A moment hierarchy for spins 1 on a 15-site fragment of the simple cubic lattice

All 15 sites have spin s = 1. H = Σ J Sᵢ·Sⱼ over 20 bonds:
J = 1 on 1–2, 1–5, 2–7, 3–4, 3–9, 4–11, 5–6, 5–7, 5–12, 6–8, 7–8, 7–13, 8–9, 8–10, 9–11, 9–14, 10–11, 11–15, 12–13, 14–15
It has 1.4×10⁷ states and 8 site symmetries. Enclose its ground-state energy E₀.

Bounds are rounded outwards (lower ones down, upper ones up). Gaps and percentages come from the printed bounds.

Luttinger–Tisza. As a matrix, J + diag(μ) ⪰ 0 for μ = 2 on {1,2,3,4,6,10,12,13,14,15} and 4 on {5,7,8,9,11}. Then H + ½Σ μSᵢ² is a sum of squares, and E₀ ≥ −½Σ μ s(s+1) = −½(10×2×2 + 5×4×2) ≥ −40.000. With s² instead, unentangled states have ⟨H⟩ ≥ −20.000.

Or split H into solvable pieces and their symmetry images, and add up the minima. S(A) sums the spins on the sites A:
  S₅·S(1,6,7,12) ≥ −1×(4 + 1) = −5; likewise S₁₁·S(4,9,10,15)
  S₈·S(6,7,9,10) ≥ −1×(4 + 1) = −5
  S₂·S(1,7) ≥ −1×(2 + 1) = −3; likewise S₃·S(4,9), S₁₃·S(7,12) and S₁₄·S(9,15)
So E₀ ≥ −2×5 − 5 − 4×3 = −27. Luttinger–Tisza's optimum would make S₅·S(1,6,7,12) ≈ −8.0, below its minimum.

From above, couple spins of sizes a and b to c (a ⊗ b → c), step by step. In a coupled state Sᵢ acts as gᵢS(A) (projection theorem), with g = 1 at first. Joining A to B adds the energy K times the product S(A)·S(B), where K = Σ J gᵢgⱼ over the bonds between them:
  Align S(3,11,14) to 3: g = 1/3.
  Align S(4,9,10,15) to 4: g = 1/4.
  Align S(5,13) to 2: g = 1/2.
  Align S(6,7) to 2: g = 1/2.
  S(3,11,14) with S(4,9,10,15), 3 ⊗ 4 → 1: product (2 − 12 − 20)/2 = −15, K = 8×1×(1/4)×(1/3) = 2/3, energy −10; g scales by (12 − 15)/2 = −3/2 and 5/2.
  S(3,4,9,10,11,14,15) with S(6,7), 1 ⊗ 2 → 3: product (12 − 2 − 6)/2 = 2, K = 0, energy 0; g scales by (2 + 2)/12 = 1/3 and 2/3.
  S(3,4,6,7,9,10,11,14,15) with S₈, 3 ⊗ 1 → 2: product (6 − 12 − 2)/2 = −4, K = 2×1×(1/3) + 2×1×(5/24) = 13/12, energy −13/3; g scales by (12 − 4)/6 = 4/3 and −1/3.
  S₁ with S(3,4,6…11,14,15), 1 ⊗ 2 → 3: product (12 − 2 − 6)/2 = 2, K = 0, energy 0; g scales by (2 + 2)/12 = 1/3 and 2/3.
  S(1,3,4,6…11,14,15) with S₂, 3 ⊗ 1 → 2: product (6 − 12 − 2)/2 = −4, K = 1×(1/3) + 1×(8/27) = 17/27, energy −68/27; g scales by (12 − 4)/6 = 4/3 and −1/3.
  S(1,2,3,4,6…11,14,15) with S₁₂, 2 ⊗ 1 → 3: product (12 − 6 − 2)/2 = 2, K = 0, energy 0; g scales by (6 + 2)/12 = 2/3 and 1/3.
  S(1,2,3,4,6…12,14,15) with S(5,13), 3 ⊗ 2 → 1: product (2 − 12 − 6)/2 = −8, K = 1×(8/27)×(1/2) + 3×1×(64/243)×(1/2) + 2×1×(1/3)×(1/2) = 71/81, energy −568/81.
So E₀ ≤ −10 − 13/3 − 68/27 − 568/81 = −1933/81, with S = 1.

Matrix-product states of spin 1 keeping 10, 30 and 100 multiplets (1 s) certify E₀ ≤ −25.402, −25.423 and −25.423. From below, minimize ⟨H⟩ over moments that obey ⟨O†O⟩ ≥ 0 for O in a growing span of operators, and two commutator conditions that any ground state meets. Quadratics are Sᵢ·Sⱼ, Sᵢ×Sⱼ and the symmetric traceless tensors SᵢᵃSⱼᵇ (also with i = j). Gaps are relative to the best trial energy, −25.423:
  the identity and the 15 spins, which is Luttinger–Tisza with the best μ (33 moments, <0.1 s): E₀ ≥ −40.000, gap 57%
  + quadratics on the 20 bonds (264 moments, <0.1 s): E₀ ≥ −26.249, gap 3.2%
  + quadratics on 48 pairs within distance 2 (756 moments, 0.4 s): E₀ ≥ −25.683, gap 1.0%
  + quadratics on all 105 pairs (1217 moments, 2 s): E₀ ≥ −25.594, gap 0.67%
  + ⟨[H, Sᵢ·Sⱼ×Sₖ]⟩ = 0 (1217 moments, 2 s): E₀ ≥ −25.573, gap 0.59%
  + ⟨[O†, [H, O]]⟩ ≥ 0 (1217 moments, 5 s): E₀ ≥ −25.546, gap 0.48%
  + Sᵢ(Sⱼ·Sₖ) and Sᵢ·Sⱼ×Sₖ on connected sites (3608 moments, 24 s): E₀ ≥ −25.452, gap 0.11%
So −1.6968 ≤ E₀/15 ≤ −1.6948. Entanglement gains at least −20 + 25.423 = 5.423, and the enclosure's width, 0.029, is 0.53% of that.

The quadratics gain 14.406 in reaching −25.594. That bound falls to −26.566 (7% of the gain lost) without Sᵢ·Sⱼ, falls to −30.601 (35% of the gain lost) without Sᵢ×Sⱼ and barely changes without the tensors.

Uncertified mean ⟨Sᵢ·Sⱼ⟩ in the last relaxation (trial state in brackets), for 32 of the 105 pairs:
  distance 1: −1.560 (−1.557) on 4 pairs like 1–2, −1.203 (−1.204) on 4 pairs like 1–5, −1.242 (−1.241) on 4 pairs like 2–7, −1.244 (−1.240) on 2 pairs like 5–6, −1.151 (−1.151) on 2 pairs like 5–7, −1.282 (−1.280) on 2 pairs like 6–8, −1.037 (−1.036) on 2 pairs like 7–8
  distance 2: 0.853 (0.854) on 4 pairs like 1–6
  distance 3: −0.746 (−0.752) on 4 pairs like 1–8
  distance 4: 0.563 (0.570) on 4 pairs like 1–9
The pieces' gap of 6.2% arises as the trial state's unrounded correlations give S₅·S(1,6,7,12) ≈ −4.80 against −5, S₈·S(6,7,9,10) ≈ −4.63 against −5 and S₂·S(1,7) ≈ −2.80 against −3.

With ⟨H⟩ at most the trial energy, quadratics and commutators certify that in any ground state ⟨Sᵢ·Sⱼ⟩, averaged over the 2 pairs like 7–8, is in [−1.125, −0.923], out of [−2, 1]. Likewise 1.3 ≤ S(S+1) ≤ 3.1, so the total spin is 1. As no loop is frustrated, Lieb–Mattis agrees.